# Onsager's bound, improved by the squares of the random-phase approximation: one N–H σ bond and one N–O σ bond of methoxyamine with its C–O–N–H7 dihedral at 120°

Methoxyamine (CH₅NO, SMILES CON), turned about its O–N bond so that the dihedral C–O–N–H7 is 120° (from 123°). Bond lengths in Å: O–N 1.43; N–H8 1.02. We keep 4 electrons in 4 localized RHF/cc-pVDZ orbitals, and freeze the other 22. Filled in the mean field: 1 = σ(O–N), 2 = σ(N–H8). Empty: 3 = σ*(O–N), 4 = σ*(N–H8).

H = Σ h_pq E_pq + ½ Σ (pq|rs) (E_pq E_rs − δ_qr E_ps), where E_pq = a†_p↑ a_q↑ + a†_p↓ a_q↓. It is defined by these rounded integrals, in millihartree, with h_pq = h_qp and (pq|rs) = (qp|rs) = (rs|pq). Any others are zero.
h11 = −2490, h22 = −2494, h33 = −1682, h44 = −1435, h12 = −183, h13 = 170, h14 = −26, h23 = 76, h24 = −240, h34 = 34
(11|11) = 761, (11|22) = 449, (11|33) = 698, (11|44) = 421, (22|22) = 782, (22|33) = 489, (22|44) = 681, (33|33) = 705, (33|44) = 461, (44|44) = 659
(12|12) = 19, (13|13) = 203, (14|14) = 15, (23|23) = 28, (24|24) = 168, (34|34) = 23
(11|12) = 37, (11|13) = 50, (11|14) = −10, (11|23) = −38, (11|24) = 98, (11|34) = −14, (22|12) = 10, (22|13) = −121, (22|14) = 26, (22|23) = −8, (22|24) = 53, (33|12) = 26, (33|13) = 7, (33|14) = −13, (33|23) = −25, (33|24) = 124, (33|34) = −1, (44|12) = 2, (44|13) = −111, (44|14) = 20, (44|23) = −1, (44|24) = 16, (44|34) = 6
(12|13) = −8, (12|14) = 10, (12|23) = −22, (12|24) = 16, (12|34) = −15, (13|14) = −10, (13|23) = −2, (13|24) = −53, (13|34) = −16, (14|23) = −13, (14|24) = −11, (14|34) = −15, (23|24) = −6, (23|34) = 21, (24|34) = 9

Proved bounds are rounded outwards, the gaps between them come from the printed numbers, and a number after “at most” is rounded up. Means, estimates and other approximate numbers below are rounded one at a time, so a list of them can miss its exact total in the last digit, and one that shows as zero may just be small. The bounds and gains that are used to compare choices come from unrounded coefficients, so a proof with rounded ones can differ from them. Choices that are combined are tuned again together, so their gains do not simply add.

The aim is to bound the lowest energy E of 4 electrons from below, by writing H as nonnegative operators plus a one-electron operator. Write E12 for E_pq with p = 1 and q = 2, n1 = E11, T12 = E12 + E21 and |A|² = A†A.

## The repulsion as a sum of squares

Measure the densities from their mean-field values: δn1 = n1 − 2, δn2 = n2 − 2, δn3 = n3 and δn4 = n4. Let X_pq be δn_p for p = q and T_pq for p < q, and W = ½ Σ (pq|rs) X_pq X_rs, summed over p ≤ q and r ≤ s. Then H − W = Σ h_pq E_pq + J − S. Here J is the mean field's Hartree potential less its Hartree energy, and S = ½ Σ (pr|rq) E_pq is the self-interaction:
J = −4882 + 2420 n1 + 2462 n2 + 2374 n3 + 2204 n4 + 94 T12 − 142 T13 + 32 T14 − 92 T23 + 302 T24 − 28 T34
S = 499 n1 + 498.5 n2 + 479.5 n3 + 432.5 n4 + 17 T12 + 10 T13 + 5 T14 − 16 T23 + 50 T24 − 5.5 T34

Completing the square in each X in turn (a Cholesky factorization) writes W as a sum of squares of Hermitian operators, whose weights are all positive: δn1 381, δn2 259, δn3 27, δn4 31, T12 7.7, T13 65, T14 2.0, T23 0.65, T24 21, T34 0.11. Dropping W, as Onsager did, leaves
H ≥ −4882 − 569 n1 − 530.5 n2 + 212.5 n3 + 336.5 n4 − 106 T12 + 18 T13 + T14 + 12 T24 + 11.5 T34
A one-electron operator is least when the lowest eigenvectors of its matrix are filled with two electrons each. Its eigenvalues, rounded down, are −657.8, −442.4, 211.8 and 337.7, so E ≥ −4882 − 2·657.8 − 2·442.4 = −7082.4. Here and below, weights and slacks are shown rounded, but the weights' signs and the bounds on the eigenvalues were checked in exact arithmetic.

## A trial state

H is small enough to diagonalize numerically, so we use the ground state and its energy to choose a short trial state, allowing up to seven configurations and 26 determinants in all. For an upper bound, mix these configurations, where |↑↓02⟩ means a†_1↑ a†_2↓ a†_4↑ a†_4↓ acting on the vacuum, and so on:
φ1 = |2200⟩
φ2 = |0220⟩
φ3 = |2002⟩
φ4 = |↑↑↓↓⟩ + |↑↓↑↓⟩ − 2|↑↓↓↑⟩ − 2|↓↑↑↓⟩ + |↓↑↓↑⟩ + |↓↓↑↑⟩
φ5 = |0022⟩
φ6 = |↑↓02⟩ − |↓↑02⟩
φ7 = |2020⟩
The determinant |2200⟩ has the energy −2·2490 − 2·2494 + 761 + 782 + 4·449 − 2·19 = −6667. By the Slater–Condon rules, the lower triangle of ⟨φi|H + 6667|φj⟩ is
φ1: 0
φ2: 203, 1702
φ3: 168, 0, 1891
φ4: 318, 228, 228, 23142
φ5: 0, 168, 203, 318, 3595
φ6: 22, 0, −262, 192, −4, 3922
φ7: 28, 19, 23, −90, 15, 0, 2175
Take ψ = 100 φ1 − 12 φ2 − 9 φ3 − φ4 + φ5 − φ6 − φ7. Then ⟨ψ|H + 6667|ψ⟩ = −434517 and ⟨ψ|ψ⟩ = 10241, so E ≤ −6667 − 434517/10241 ≤ −6709.4.

## Where the slack is

Dropping W treats every X as if it could stay at zero. But in |2200⟩ a transition density T_ia, from an orbital i to an emptier orbital a, has ⟨T_ia²⟩ = n_i − n_a, so the loss should be near ½ Σ (n_i − n_a)(ia|ia) = 203 + 15 + 28 + 168 = 414. The bounds are in fact about 373.0 apart, of which ⟨W⟩ in ψ is 333.5, and 39.5 is the one-electron operator's mean in ψ above its minimum.

## Squares that nearly vanish on the ground state

The de-excitation E_ia gives zero on the mean-field state, so a square built around it wastes little. With a little T_ia added, w E_ia + c T_ia = (w + c) E_ia + c E_ai has the form of an annihilation operator of the random-phase approximation. For any C = Σ c_pq X_pq and w > 0,
|w E_ia + C|²/w = w E_ai E_ia + ½ (T_ia C + C T_ia) + C²/w + ½ [E_ai − E_ia, C].
The two middle terms come out of W. The commutator is a one-electron operator, by [E_pq, E_rs] = δ_qr E_ps − δ_ps E_rq. The first term has to be paid for by the gap between the two orbitals' levels, which are the coefficients of n_i and n_a in the bound on H above. The operator E_ai E_ia is at most 2, and vanishes if a is empty or i is full, so for any split w = u + v with u, v ≥ 0,
2u (2 − n_i) + 2v n_a − w E_ai E_ia ≥ 0.
Subtracting this from H raises level i by 2u and lowers level a by 2v. For an estimate take C = c T_ia alone. It uses up the term ½ K T_ia² of W, where K = (ia|ia), when c + c²/w = K/2, and its commutator c (n_a − n_i) then gains c for each electron that i has more than a. The levels meet when 2w + 2c reaches their gap Δ, which gives c = KΔ/(2K + 2Δ).

| excitation i → a | K | Δ | c | w | estimated gain |
| --- | --- | --- | --- | --- | --- |
| 1 → 3 | 203 | 781.5 | 80.6 | 310 | 161 |
| 1 → 4 | 15 | 905.5 | 7.4 | 445 | 15 |
| 2 → 3 | 28 | 743 | 13.5 | 358 | 27 |
| 2 → 4 | 168 | 867 | 70.4 | 363 | 141 |

Excitations that share an orbital have to share its distance from the Fermi level, so begin with the best set that share none, leaving out any that gains under a tenth as much as the largest. That is 1 → 3 and 2 → 4, for an estimated gain of 302. Once T_ia² is used up, W can stay positive only if its other terms with T_ia go too. So each further X_pq enters C with about (ia|pq)/(1 + 2c/w), less whatever any other squares already take of that coupling. Since all the levels have to fit around one Fermi level, we take w and its split into u and v from a numerical optimization of every coefficient, and then tune them to suit this rule for C.

For 1 → 3 take u = 140 and v = 110:
560 − 280 n1 + 220 n3 − 250 E31E13 ≥ 0
|250 E13 + C13|²/250 ≥ 0, with C13 = 76.1 T13 + 37 δn1 − 73 δn2 + 11 δn3 − 68 δn4 − 4 T12 − 7 T14 − 2 T23 − 16.2 T24 − 9 T34
½ [E31 − E13, C13] = −76.1 n1 + 76.1 n3 + T12 + 13 T13 + 4.5 T14 − 2 T23 − 3.5 T34

For 2 → 4 take u = 130 and v = 150:
520 − 260 n2 + 300 n4 − 280 E42E24 ≥ 0
|280 E24 + C24|²/280 ≥ 0, with C24 = 66.7 T24 + 70 δn1 + 29 δn2 + 85 δn3 + 5 δn4 + 10 T12 − 18.2 T13 − 8 T14 − 4 T23 + 5 T34
½ [E42 − E24, C24] = −66.7 n2 + 66.7 n4 + 4 T12 + 5 T14 − 2.5 T23 + 12 T24 − 2 T34

Subtract all these nonnegative operators from H. An exact Cholesky factorization confirms that what remains of W is still a sum of squares. Its terms in the T_ia² are roughly
1.1 T13² + 7.1 T14² + 14 T23² + 0.36 T24²
Dropping it leaves
H ≥ −5962 − 212.9 n1 − 203.8 n2 − 83.6 n3 − 30.2 n4 − 111 T12 + 5 T13 − 8.5 T14 + 4.5 T23 + 17 T34
Its eigenvalues, rounded down, are −319.8, −98.1, −88 and −24.8, so E ≥ −5962 − 2·319.8 − 2·98.1 = −6797.8.

The lower bound is at most 88.4 below the upper bound. Evaluating each nonnegative part in ψ shows where that slack lies.

| part | slack |
| --- | --- |
| the bound on E31E13 | 7.3 |
| the square for 1 → 3 | 11.5 |
| the bound on E42E24 | 4.8 |
| the square for 2 → 4 | 9.4 |
| what remains of W | 46.5 |
| the one-electron part | 8.9 |

## What to add next

- A square for another excitation takes its exchange integral out of W, but competes for the same gaps.
- The bound on E_ai E_ia is loose when both electrons have moved from i to a. Squares of pair operators can put that slack to use. A plain square leaves a loss of K − 2c = K²/(K + Δ), which is roughly twice the pair's true correlation energy, so they should win back about half of that.
- Any sum q of the δn is an integer, so q(q + 1) ≥ 0 and q(q − 1) ≥ 0. Subtracting a multiple of the first spends some of W to lower those orbitals' levels, and of the second to raise them, which can leave more room for u and v.
- A leftover term in T_ia lets the one-electron part mix i and a without paying any repulsion. Centring the squares on another density adds that density's potential, which can cancel the term.

With every coefficient optimized numerically, the inequalities used so far would give about −6794.6. The table has a selection of candidates. The last column is how much each candidate would add to that, optimized in the same way (computed, not proved).

| candidate | evidence | gain |
| --- | --- | --- |
| a square for 1 → 4 | what remains of W's T14² term is 14 in ψ, and level 4 is now 183 above level 1 | 11.1 |
| a square for 2 → 3 | what remains of W's T23² term is 27 in ψ, and level 3 is now 120 above level 2 | 12.4 |
| pair squares for 1 → 3 | ½ K²/(K + Δ) ≈ 20.9 | 16.8 |
| pair squares for 2 → 4 | ½ K²/(K + Δ) ≈ 13.6 | 12.2 |
| an upward shift of levels 1 and 3 | now at −213 and −84 | 0.0 |
| a downward shift of levels 2 and 4 | now at −204 and −30 | 0.0 |
| new centres | T14 has the coefficient −9, and level 4 is now 183 above level 1 | 2.6 |

Go through the best candidates in order of gain, keeping each that still adds enough to those already kept, up to three now and two more in a second and last round. What counts as enough is set afresh in each round, from its best gain and the distance to the upper bound. Take pair squares for 1 → 3, a square for 2 → 3 and pair squares for 2 → 4, for a bound of about −6751.2.

After that the others would add: a square for 1 → 4, 13.1; an upward shift of levels 1 and 3, 0.0; a downward shift of levels 2 and 4, 0.0; new centres, 5.7.

Take a square for 1 → 4 as well, for a bound of about −6738.1. We also tried new centres on top of that, but the gain was only 1.1.

## The improved proof

Start again from Onsager's form of H, with new weights and with operators D in place of the C. The weights are found as before, and the D follow the same rule as the C. With that rule and the rounding, the proof can fall short of the optimized bound.

With the pair operator P_p = a_p↓ a_p↑, the bound on E_ai E_ia still holds after subtracting 2u |P_i†|² + 2v |P_a|². Put in their place 2u |P_i† + t P_a†|² + 2v |P_a + t P_i|², which nearly vanish if −t is near the amplitude for moving the pair from i to a. Since 2 (P_a†P_i + P_i†P_a) = T_ia² − 2 E_ai E_ia + n_a − n_i, 2|P_i|² ≤ n_i and 2|P_a†|² ≤ 2 − n_a, that gives
2u (2 − n_i) + 2v n_a + ½ s (T_ia² + n_a − n_i) + u t² (2 − n_a) + v t² n_i − w E_ai E_ia ≥ 0,
where s = 2 (u + v) t and w = u + v + s. We round u t² and v t² up.

For 1 → 3 take u = 130, v = 89 and s = 71, so that t ≈ 0.16:
527 − 293.1 n1 + 210 n3 + 35.5 T13² − 290 E31E13 ≥ 0
|290 E13 + D13|²/290 ≥ 0, with D13 = 54.3 T13 + 44 δn1 − 84 δn2 + 14 δn3 − 80 δn4 − 5 T12 − 7.2 T14 − 1.8 T23 − 20.1 T24 − 11 T34
½ [E31 − E13, D13] = −54.3 n1 + 54.3 n3 + 0.9 T12 + 15 T13 + 5.5 T14 − 2.5 T23 − 3.6 T34

For 2 → 4 take u = 85, v = 130 and s = 60, so that t ≈ 0.14:
343.4 − 197.4 n2 + 288.3 n4 + 30 T24² − 275 E42E24 ≥ 0
|275 E24 + D24|²/275 ≥ 0, with D24 = 45 T24 + 78 δn1 + 32 δn2 + 94 δn3 + 4 δn4 + 12 T12 − 19.1 T13 − 8 T14 − 4.3 T23 + 5 T34
½ [E42 − E24, D24] = −45 n2 + 45 n4 + 4 T12 + 6 T14 − 2.5 T23 + 14 T24 − 2.15 T34

For 2 → 3 take u = 30 and v = 0:
120 − 60 n2 − 30 E32E23 ≥ 0
|30 E23 + D23|²/30 ≥ 0, with D23 = 9.9 T23 − 22 δn1 − 2 δn2 − 14 δn3 + δn4 − 12 T12 − 0.2 T13 − 4 T14 − 0.5 T24 + 11 T34
½ [E32 − E23, D23] = −9.9 n2 + 9.9 n3 + 0.1 T12 − 6 T13 + 6 T23 − 5.5 T24 − 0.25 T34

For 1 → 4 take u = 0 and v = 38:
76 n4 − 38 E41E14 ≥ 0
|38 E14 + D14|²/38 ≥ 0, with D14 = 5.5 T14 − 7 δn1 + 18 δn2 − 8 δn3 + 13 δn4 + 6 T12 − 0.9 T13 − 5.1 T23 − 1.1 T24 − 9 T34
½ [E41 − E14, D14] = −5.5 n1 + 5.5 n4 + 0.55 T12 + 4.5 T13 − 10 T14 + 3 T24 − 0.45 T34

Subtract all these nonnegative operators from H. An exact Cholesky factorization confirms that what remains of W is still a sum of squares. Its terms in the T_ia² are roughly
0.18 T13² + 0.26 T14² + 0.070 T23² + 0.20 T24²
Dropping it leaves
H ≥ −5872.4 − 216.1 n1 − 218.2 n2 − 61.7 n3 − 78.3 n4 − 111.55 T12 + 4.5 T13 − 0.5 T14 − T23 + 0.5 T24 + 17.95 T34
Its eigenvalues, rounded down, are −328.8, −106.2, −89.4 and −50.1, so E ≥ −5872.4 − 2·328.8 − 2·106.2 = −6742.4.

The lower bound is at most 33.0 below the upper bound. Evaluating each nonnegative part in ψ shows where that slack lies.

| part | slack |
| --- | --- |
| the bound on E31E13 | 1.3 |
| the square for 1 → 3 | 2.2 |
| the bound on E42E24 | 1.5 |
| the square for 2 → 4 | 2.7 |
| the bound on E32E23 | 1.0 |
| the square for 2 → 3 | 7.3 |
| the bound on E41E14 | 1.3 |
| the square for 1 → 4 | 3.0 |
| what remains of W | 4.5 |
| the one-electron part | 8.1 |
| rounding of the total and of the rows above | 0.1 |

## Result

So −6742.4 ≤ E ≤ −6709.4 is proved for this Hamiltonian. The window is 33.0 millihartree wide, against the 42.4 by which the upper bound lies below the mean-field determinant. Diagonalizing in floating point gives E ≈ −6710.2, which isn't part of the proof.